Josephson-coupled rotors on a bow tie

Each site has an angle θᵢ of period 2π, with Lᵢ = −i∂/∂θᵢ and θᵢⱼ = θᵢ − θⱼ. Enclose the lowest eigenvalue E₀ of
  (a) H = L₁² + 2L₂² + 3L₃² + 2L₄² + 3L₅² − 20 cos θ₁₂ − 20 cos θ₁₃ − 30 cos θ₂₃ − 30 cos θ₃₄ − 20 cos θ₃₅ − 30 cos θ₄₅
  (b) H = 2L₁² + 2L₂² + L₃² + 2L₄² + 2L₅² − 40 cos θ₁₂ − 40 cos θ₁₃ − 40 cos θ₂₃ − 40 cos θ₃₄ − 40 cos θ₃₅ − 40 cos θ₄₅
  (c) H = L₁² + L₂² + L₃² + L₄² + L₅² − 40 cos θ₁₂ − 12 cos θ₁₃ − 12 cos θ₂₃ − 12 cos θ₃₄ − 12 cos θ₃₅ − 40 cos θ₄₅
  (d) H = L₁² + L₂² + L₃² + L₄² + L₅² − 60 cos θ₁₂ − 60 cos θ₁₃ − 60 cos θ₂₃ − 16 cos θ₃₄ − 16 cos θ₃₅ − 20 cos θ₄₅

Bounds are rounded outwards (lower ones down, upper ones up). Percentages come from the rounded numbers as printed.

(a) For positive ψ, the least value of Hψ/ψ is a lower bound (Barta). Take ln ψ = (3/2) cos θ₁₂ + (1/2) cos θ₁₃ + cos θ₂₃ + cos θ₃₄ + (1/2) cos θ₃₅ + (3/2) cos θ₄₅. With aᵢⱼ for its coefficients and sᵢ = Σⱼ aᵢⱼ, Lᵢ²ψ/ψ = Σⱼ aᵢⱼ cos θᵢⱼ − (Σⱼ aᵢⱼ sin θᵢⱼ)², and by Cauchy–Schwarz the square is at most sᵢΣⱼ aᵢⱼ sin²θᵢⱼ. The sites have s = 2, 5/2, 3, 5/2, 2. For H = Σ CᵢLᵢ² − Σ Jᵢⱼ cos θᵢⱼ, a bond with cosine c then contributes at least −aᵢⱼ(Cᵢsᵢ + Cⱼsⱼ)(1 − c²) − [Jᵢⱼ − aᵢⱼ(Cᵢ + Cⱼ)]c:
  1–2: −(21/2)(1 − c²) − (31/2)c ≥ −2725/168, at c = 31/42
  1–3: −(11/2)(1 − c²) − 18c ≥ −18, at c = 1
  2–3, 3–4: −14(1 − c²) − 25c ≥ −1409/56, at c = 25/28
  3–5: −(15/2)(1 − c²) − 17c ≥ −17, at c = 1
  4–5: −(33/2)(1 − c²) − (45/2)c ≥ −2127/88, at c = 15/22
Adding the minima, E₀ ≥ −8297/66 ≥ −125.7122.

For an upper bound, take cos¹⁰(θ₁₂/2) cos⁸(θ₂₃/2) cos⁸(θ₃₄/2) cos⁸(θ₄₅/2). These bonds form a tree, so their angles are independent. A power n has ⟨cos θ⟩ = n/(n + 1), and adds n²/(8n − 4) to ⟨L²⟩ at each end. A bond outside the tree has the product of these means along its path, as the sines average to 0. So ⟨H⟩ = 3·(25/19) + 5·(16/15) + 5·(16/15) + 5·(16/15) − 20·(10/11) − 20·(10/11)·(8/9) − 30·(8/9) − 30·(8/9) − 20·(8/9)·(8/9) − 30·(8/9) ≤ −110.1985.

Hence −125.7122 ≤ E₀ ≤ −110.1985, a gap of 39% of the trial energy's height above the classical minimum (150 − 110.1985 = 39.8015).

(b) Take ln ψ = (3/2) cos θ₁₂ + (3/2) cos θ₁₃ + (3/2) cos θ₂₃ + (3/2) cos θ₃₄ + (3/2) cos θ₃₅ + (3/2) cos θ₄₅. The sites have s = 3, 3, 6, 3, 3. The bonds give
  1–2, 4–5: −18(1 − c²) − 34c ≥ −613/18, at c = 17/18
  1–3, 2–3, 3–4, 3–5: −18(1 − c²) − (71/2)c ≥ −10225/288, at c = 71/72
Adding the minima, E₀ ≥ −1681/8 = −210.125.

For an upper bound, take cos¹²(θ₁₂/2) cos¹⁴(θ₁₃/2) cos¹⁴(θ₃₄/2) cos¹⁴(θ₃₅/2). So ⟨H⟩ = 4·(36/23) + 3·(49/27) + 3·(49/27) + 3·(49/27) − 40·(12/13) − 40·(14/15) − 40·(12/13)·(14/15) − 40·(14/15) − 40·(14/15) − 40·(14/15)·(14/15) ≤ −195.6348.

Hence −210.125 ≤ E₀ ≤ −195.6348, a gap of 33% of the trial energy's height above the classical minimum (240 − 195.6348 = 44.3652).

(c) Take ln ψ = 3 cos θ₁₂ + (1/2) cos θ₁₃ + (1/2) cos θ₂₃ + cos θ₃₄ + cos θ₃₅ + (5/2) cos θ₄₅. The sites have s = 7/2, 7/2, 3, 7/2, 7/2. The bonds give
  1–2: −21(1 − c²) − 34c ≥ −730/21, at c = 17/21
  1–3, 2–3: −(13/4)(1 − c²) − 11c ≥ −11, at c = 1
  3–4, 3–5: −(13/2)(1 − c²) − 10c ≥ −269/26, at c = 10/13
  4–5: −(35/2)(1 − c²) − 35c ≥ −35, at c = 1
Adding the minima, E₀ ≥ −112.4543.

For an upper bound, take cos¹⁴(θ₁₂/2) cos⁸(θ₁₃/2) cos⁸(θ₃₄/2) cos¹⁴(θ₄₅/2). So ⟨H⟩ = 2·(49/27) + 2·(16/15) + 2·(16/15) + 2·(49/27) − 40·(14/15) − 12·(8/9) − 12·(14/15)·(8/9) − 12·(8/9) − 12·(8/9)·(14/15) − 40·(14/15) ≤ −104.3851.

Hence −112.4543 ≤ E₀ ≤ −104.3851, a gap of 34% of the trial energy's height above the classical minimum (128 − 104.3851 = 23.6149).

(d) Take ln ψ = (5/2) cos θ₁₂ + (5/2) cos θ₁₃ + (5/2) cos θ₂₃ + (1/2) cos θ₃₄ + (1/2) cos θ₃₅ + 2 cos θ₄₅. The sites have s = 5, 5, 6, 5/2, 5/2. The bonds give
  1–2: −25(1 − c²) − 55c ≥ −55, at c = 1
  1–3, 2–3: −(55/2)(1 − c²) − 55c ≥ −55, at c = 1
  3–4, 3–5: −(17/4)(1 − c²) − 15c ≥ −15, at c = 1
  4–5: −10(1 − c²) − 16c ≥ −82/5, at c = 4/5
Adding the minima, E₀ ≥ −1057/5 = −211.4.

For an upper bound, take cos²⁰(θ₁₂/2) cos²⁰(θ₁₃/2) cos¹⁰(θ₃₄/2) cos¹⁰(θ₄₅/2). So ⟨H⟩ = 2·(100/39) + 2·(100/39) + 2·(25/19) + 2·(25/19) − 60·(20/21) − 60·(20/21) − 60·(20/21)·(20/21) − 16·(10/11) − 16·(10/11)·(10/11) − 20·(10/11) ≤ −199.1383.

Hence −211.4 ≤ E₀ ≤ −199.1383, a gap of 37% of the trial energy's height above the classical minimum (232 − 199.1383 = 32.8617).